Delsarte–Yudin and Cohn–Woo three-point bounds for 11 axes on ℝP² with the Gaussian core exp(−6r²)

N = 11 undirected axes in ℝ³ act as classical particles. Two at an angle θ have the distance r = sin θ. The energy E sums exp(−6r²) over all 55 pairs, and E₀ is its minimum.

Bounds are rounded outwards (lower ones down, upper ones up). The percentages that pairs and triples leave or close come from the printed bounds.

With t = cos²θ, a pair has f(t) = exp(6t − 6). The zonal polynomials of ℝP² are P₁ = (3t − 1)/2, P₂ = (35t² − 30t + 3)/8, P₃ = (231t³ − 315t² + 105t − 5)/16, P₄ = (6435t⁴ − 12012t³ + 6930t² − 1260t + 35)/128, … By the addition theorem, each structure factor S_k = 1 + (2/11) Σ_pairs P_k(t) is a sum of squares. For h = Σ c_k P_k,
E = 60.5 c₀ − 5.5 h(1) + Σ_pairs (f − h) + 5.5 Σ_(k≥1) c_k S_k,
so E₀ ≥ 60.5 c₀ − 5.5 h(1) if h ≤ f and c₁, c₂, … ≥ 0.

Where should h touch f? The uniform moments are ⟨t^j⟩ = 1/3, 1/5, 1/7, 1/9, … If S₁ to S_m vanished, a particle's 10 partners would have Σ t^j = 11⟨t^j⟩ − 1 = 8/3, 6/5, 4/7, 2/9, … up to j = m. Rule m, the Gauss or Radau quadrature for these sums, puts w partners at each root t of a polynomial. As f's derivatives are nonnegative, its Hermite interpolant there is an h ≤ f. Each has c_k ≥ 0, and proves E₀ ≥ 5.5 Σ w f. The last column is the rule's own 1 + Σ w P_(m+1)(t), which no real configuration can make negative. All entries are calculated from the unrounded t and w.
m | polynomial | t (w) | f(t) | lower bound | S_(m+1)
1 | 15t − 4 | 4/15 (10) | 0.01228 | 0.675 | −2.1
2 | t(20t − 9) | 0 (4.07), 9/20 (5.93) | 0.002479, 0.03688 | 1.257 | −0.45
3 | 175t² − 90t + 3 | 0.036 (4.78), 0.478 (5.22) | 0.003073, 0.04375 | 1.3357 | 2.6
At m = 4, the rule has a root outside (0, 1). Rule 3 has S₅ = 1.8, S₆ = −1.2, S₇ = 1.8, S₈ = 1.3, S₉ = 1.8. Imposing S_k ≥ 0 up to k = 16 gives 1.3432.

For an explicit h of degree 3, round the nodes to 0.05, 0.05, 0.5, 0.5 (doubled where h is tangent). Calculated unrounded and shown to 6 decimals, f's divided differences are
order 0: 0.003346, 0.003346, 0.049787, 0.049787
order 1: 0.020076, 0.103202, 0.298722
order 2: 0.184726, 0.434489
order 3: 0.555029
h = 0.003346 + 0.020076(t − 0.05) + 0.184726(t − 0.05)² + 0.555029(t − 0.05)²(t − 0.5)
= 0.00211 + 0.030742t − 0.148291t² + 0.555029t³
= 0.061989 + 0.200056 P₁ + 0.139101 P₂ + 0.038444 P₃.
Here f − h = (t − 0.05)²(t − 0.5)² f⁽⁴⁾(ξ)/24 ≥ 0, h(1) = 0.43959 and E₀ ≥ 1.332.

Could real particles follow rule 3? Call its shells A, B. The polynomials ℓ_a = Σ ℓ_ak P_k that are 1 on shell a and 0 on the others are 0.3279 − 1.5062 P₁, 0.6721 + 1.5062 P₁. Sums of their products would be uniform averages, so a pair in shell c, at t, would carry 11 Σ ℓ_ak ℓ_bk P_k(t)/n_k − ℓ_a(1)δ_bc − ℓ_b(1)δ_ac triangles with the other sides a and b, where n_k = 1, 5 counts harmonics. The table uses the unrounded t and ℓ.
ab on c | Gram determinant (best signs) | count
AA on A | 0.906 | 1.312
AB on A | 0.499 | 2.473
BB on A | 0.188 | 2.742
AA on B | 0.499 | 2.269
AB on B | 0.188 | 2.516
BB on B | 0.227 | 1.699
The counts aren't all integers.

For three distinct particles x, y, z let u = x·y, v = x·z, p = y·z − uv and q = (1 − u²)(1 − v²). The zonal polynomials of the azimuths about x become Q₀ = 1, Q₁ = p, Q₂ = 2p² − q, Q₃ = 4p³ − 3pq, Q₄ = 8p⁴ − 8p²q + q², Q₅ = 16p⁵ − 20p³q + 5pq², … Averaged over triples, for i, j of the parity of k, M_k[i, j] = 9⟨u^i v^j Q_k⟩ + ⟨u^(i+j) (1 − u²)^k⟩ is positive semidefinite, by the same addition theorem, and the Gram determinant requires q ≥ p². A semidefinite program adds this up to total degree D, and interval arithmetic verifies its bound.
D | moments | nearest shells t (w) with w > 0.06, uncertified | lower bound | seconds
12 | 33 | 0 (2.7), 0.1 (2.3), 0.46 (2.5), 0.5 (2.6) | 1.3465 | 0.4
16 | 63 | 0 (2.1), 0.05 (2.2), 0.27 (0.9), 0.46 (3.2), 0.54 (1.6) | 1.35910 | 0.96
20 | 107 | 0.003 (1.4), 0.02 (2.4), 0.14 (0.9), 0.39 (1.9), 0.51 (3.4) | 1.36047 | 4.0
24 | 168 | 0.01 (3.5), 0.13 (1.1), 0.39 (2), 0.51 (3.3) | 1.36136 | 39
At D = 24 the partners aren't all resolved into sharp shells. Each t is a group's mean, and the rms spread about the means is 0.02.

The best of 1000 numerical descents has, numerically, the point group D5d, 3 kinds of site (5 + 5 + 1) and the Delaunay coordinations 5 (×6), 6 (×5). Its pairs lie at t = 0.005 (×5), 0.006 (×10), 0.041 (×5), 0.114 (×5), 0.315 (×5), 0.417 (×5), 0.487 (×5), 0.501 (×10), 0.541 (×5), where f = 0.002557, 0.002567, 0.003161, 0.004900, 0.01639, 0.03020, 0.04605, 0.05020, 0.06378 (at the unrounded t). Its verified energy gives 1.36136 ≤ E₀ ≤ 1.36283. Pairs alone leave 1.4% of the upper bound. Triples close 16.8% of that at D = 12, 81.0% at D = 16, 88.0% at D = 20 and 92.5% at D = 24, leaving 0.11%.

At D = 16 the gain over pairs (uncertified) falls to 41% without M₁, 47% without M₂, 62% without M₃ and 88% without M₄. It stays above 95% without any one of q ≥ p², M₀ and M₅. These tests don't cover the other constraints. At D = 24, S₁ to S₇ are 0.00031, 0.0010, 0.022, 2.7, 0.97, 0.16, 0.78 in the relaxed optimum and 0.00017, 0.00063, 0.031, 2.7, 0.98, 0.18, 0.75 in the trial. No pair's slack can exceed the gap, so interval bounds on it show that a ground state has every r ≥ 0.28.